Classical Heisenberg spins on the ruby lattice, with J₁, J₂, J₃, J₄ and J₅

The infinite ruby lattice has sites (−1,−1), (2,−1), (1,1), (3,1), (−1,2), (1,3), repeated with periods (5,0) and (0,5), with metric R² = x² + xy + y². Each site has a classical unit vector S in three dimensions, and H = Σ J Sᵢ·Sⱼ, counting each pair once, with couplings labelled by symmetry class.

class | R² | example | pairs per site
1 | 3 | (2,−1) to (1,1) | 1
2 | 4 | (1,1) to (3,1) | 1
3 | 7 | (4,−1) to (1,1) | 1
4 | 9 | (−2,1) to (1,1) | 1
5 | 12 | (−1,−1) to (1,1) | 1/2

Bound the ground-state energy per site, E₀, for (J₁, J₂, J₃, J₄, J₅) = (4, 3, −3, 2, −2), (5, 2, 2, 4, 2), (−12, −6, −7, 1, 4) and (−5, 3, −1, −1, 1).

Upper bounds given as decimals are rounded up. Gaps come from the printed bounds.

The Luttinger–Tisza method relaxes |S| = 1 on every site to ⟨|S|²⟩ = 1 on average. The energy is then a quadratic form in Fourier modes, so E₀ ≥ min λ(k), where λ is the lowest eigenvalue of Λ = ½ Σ J e^(ik·r), summed over the separations r from one sublattice to another. Here k·r = ux + vy, and the sublattices are those of (1,1), (1,3), (3,1), (2,−1), (−1,2) and (−1,−1). The nonzero upper entries are
Λ₁₂ = Λ₅₆ = (1/2)J₂ e^(2iv) + (1/2)J₄ e^(−3iv)
Λ₁₃ = Λ₄₆ = (1/2)J₂ e^(2iu) + (1/2)J₄ e^(−3iu)
Λ₁₄ = Λ₃₆ = (1/2)J₁ e^(i(u−2v))
Λ₁₅ = Λ₂₆ = (1/2)J₁ e^(i(−2u+v))
Λ₁₆ = (1/2)J₃(e^(i(3u−2v)) + e^(i(−2u+3v))) + (1/2)J₅ e^(i(−2u−2v))
Λ₂₃ = Λ₄₅ = (1/2)J₂ e^(i(2u−2v)) + (1/2)J₄ e^(i(−3u+3v))
Λ₂₄ = Λ₃₅ = (1/2)J₁ e^(i(u+v))
Λ₂₅ = (1/2)J₃(e^(i(3u−v)) + e^(i(−2u−v))) + (1/2)J₅ e^(i(−2u+4v))
Λ₃₄ = (1/2)J₃(e^(i(−u+3v)) + e^(i(−u−2v))) + (1/2)J₅ e^(i(4u−2v))

Symmetric points of the zone, with some exact eigenvalues, are:
k₁ = (0°, 0°): (J₁ − J₂ − 2J₃ − J₄ − J₅)/2 (×2), (2J₂ + 2J₄ − 2J₁ − 2J₃ − J₅)/2, (2J₃ + J₅ − J₁ − J₂ − J₄)/2 (×2), (2J₁ + 2J₂ + 2J₃ + 2J₄ + J₅)/2
k₂ = (36°, 0°): (J₁ − J₂ − J₄ − J₅)/2, (J₅ − J₁ − J₂ − J₄)/2, and four more
k₃ = (−24°, 24°): (J₃ + 2J₄ − 2J₁ − J₂ − J₅)/2, (2J₁ − J₂ − J₃ + 2J₄ + J₅)/2, and four more

For (4, 3, −3, 2, −2), in terms of each class's mean C = ⟨Sᵢ·Sⱼ⟩, the energy per site is E = 4C₁ + 3C₂ − 3C₃ + 2C₄ − C₅ ≥ −13. A squared sum of the spins a, b, c, … of a cluster is never negative, and averaging it over the cluster's symmetry images constrains these means. Brackets give the classes of its pairs.
On the equilateral triangle a (1,1), b (3,1), c (1,3) [all pairs in class 2], ⟨|a + b + c|²⟩ = 3 + 6C₂, so L₁ = 1 + 2C₂ ≥ 0.
On the triangle a (−2,1), b (1,1), c (−1,2) [ac, bc in class 1; ab in 4], L₂ = ⟨|a + b + c|²⟩ = 3 + 4C₁ + 2C₄ ≥ 0. So E + 17/2 = (3/2)L₁ + L₂ + 3(1 − C₃) + (1 − C₅) ≥ 0.
In floating point, λ = −17/2, −11/2, −4 at the symmetric points. The least found is −17/2, at k₁.
Coplanar spins at azimuth k·r + φ on the site at r (one φ for each sublattice), with k = (0°, 0°), φ = (0°, −120°, 120°, 120°, −120°, 0°), all at polar angle 90° (as whenever none is given), have C = (−1/2, −1/2, 1, −1/2, 1) and E = −17/2. So E₀ = −17/2. Relative to the size of the upper bound, the gaps were 53% (bonds) and 0 (squares). The lower bound used only ⟨|S|²⟩ = 1, so it holds for every mode. The uniform mode has eigenvalue 5, so at magnetization M, E ≥ −17/2 + (27/2)M², and a field h ≥ 27, which adds −hM, saturates the spins.

For (5, 2, 2, 4, 2), E = 5C₁ + 2C₂ + 2C₃ + 4C₄ + C₅ ≥ −14.
On (1,−2), (−2,1), (1,1) [all pairs in class 4], ⟨|a + b + c|²⟩ = 3 + 6C₄, so L₃ = 1 + 2C₄ ≥ 0.
On the rectangle a (2,−1), b (4,−1), c (1,1), d (3,1) [ac, bd in 1; ab, cd in 2; ad, bc in 3], ⟨|a + b + c + d|²⟩ = 4 + 4C₁ + 4C₂ + 4C₃, so L₄ = 1 + C₁ + C₂ + C₃ ≥ 0.
On a (1,−2), b (2,−1), c (−2,1), d (1,1), e (−1,2) [ab, bd, ce, de in 1; ac, ad, be, cd in 4; ae, bc in 5], ⟨|a + b + c + 2d + e|²⟩ = 8 + 12C₁ + 12C₄ + 4C₅, so L₅ = 2 + 3C₁ + 3C₄ + C₅ ≥ 0. So E + 9/2 = (1/2)L₃ + 2L₄ + L₅ ≥ 0.
Here λ = −7/2, −9/2, −4.4155 at the symmetric points. The least found is −9/2, at k₂.
Coplanar spins with k = (56.9°, 15.1°), φ = (0°, 149.8°, 66.2°, −102.2°, 174.2°, −36°) have C = (−0.16641, −1/3, −0.50025, −0.45846, 0.24975) and E ≤ −4.0833. Noncoplanar spins with k = (46.1°, 20.3°), φ = (0°, −96.6°, −120.3°, 95.7°, −79°, 126.4°) and polar angles (110.1°, 110.1°, 15.5°, 120.1°, 83.1°, 83.1°) have C = (−0.26932, −0.17507, −0.48706, −0.48150, 0.50598) and E ≤ −4.0908. Noncoplanar spins, optimized in the 24-site cell with periods (10,0), (0,10) (directions not listed), have C = (−1/2, −1/2, 0, −1/2, 1) and E = −9/2. So E₀ = −9/2. The gaps were 211% (bonds) and 0 (squares).

For (−12, −6, −7, 1, 4), E = −12C₁ − 6C₂ − 7C₃ + C₄ + 2C₅ ≥ −28.
On the sites of L₂, ⟨|2c − a − b|²⟩ = 6 − 8C₁ + 2C₄, so L₆ = 3 − 4C₁ + C₄ ≥ 0.
On (2,−1), (1,1), (3,1) [ab in 1; bc in 2; ac in 3], ⟨|a + b − 2c|²⟩ = 6 + 2C₁ − 4C₂ − 4C₃, so L₇ = 3 + C₁ − 2C₂ − 2C₃ ≥ 0.
On the rectangle a (−1,−1), b (2,−1), c (−2,1), d (1,1) [ac, bd in 1; ab, cd in 4; ad, bc in 5], ⟨|a − b − c + d|²⟩ = 4 − 4C₁ − 4C₄ + 4C₅, so L₈ = 1 − C₁ − C₄ + C₅ ≥ 0. So E + 22 = 3L₆ + 2L₇ + 2L₈ + 2(1 − C₂) + 3(1 − C₃) ≥ 0.
Here λ = −22, −18.1744, −14.3491 at the symmetric points. The least found is −22, at k₁.
Collinear spins with k = (0°, 0°), φ = (0°, 0°, 0°, 0°, 0°, 0°) have C = (1, 1, 1, 1, 1) and E = −22. So E₀ = −22. The gaps were 27% (bonds) and 0 (squares).

For (−5, 3, −1, −1, 1), E = −5C₁ + 3C₂ − C₃ − C₄ + (1/2)C₅ ≥ −21/2.
On the sites of L₄, ⟨|c + d − a − b|²⟩ = 4 − 4C₁ + 4C₂ − 4C₃, so L₉ = 1 − C₁ + C₂ − C₃ ≥ 0. So E + 13/2 = L₁ + (1/2)L₈ + L₉ + (7/2)(1 − C₁) + (1/2)(1 − C₄) ≥ 0.
Here λ = −7/2, −6.2356, −13/2 at the symmetric points. The least found is −13/2, at k₃.
Coplanar spins with k = (48°, 24°), φ = (0°, 72°, 144°, 0°, 72°, 144°) have C = (1, −1/2, −1/2, 1, 1) and E = −13/2. So E₀ = −13/2. The gaps were 62% (bonds) and 0 (squares).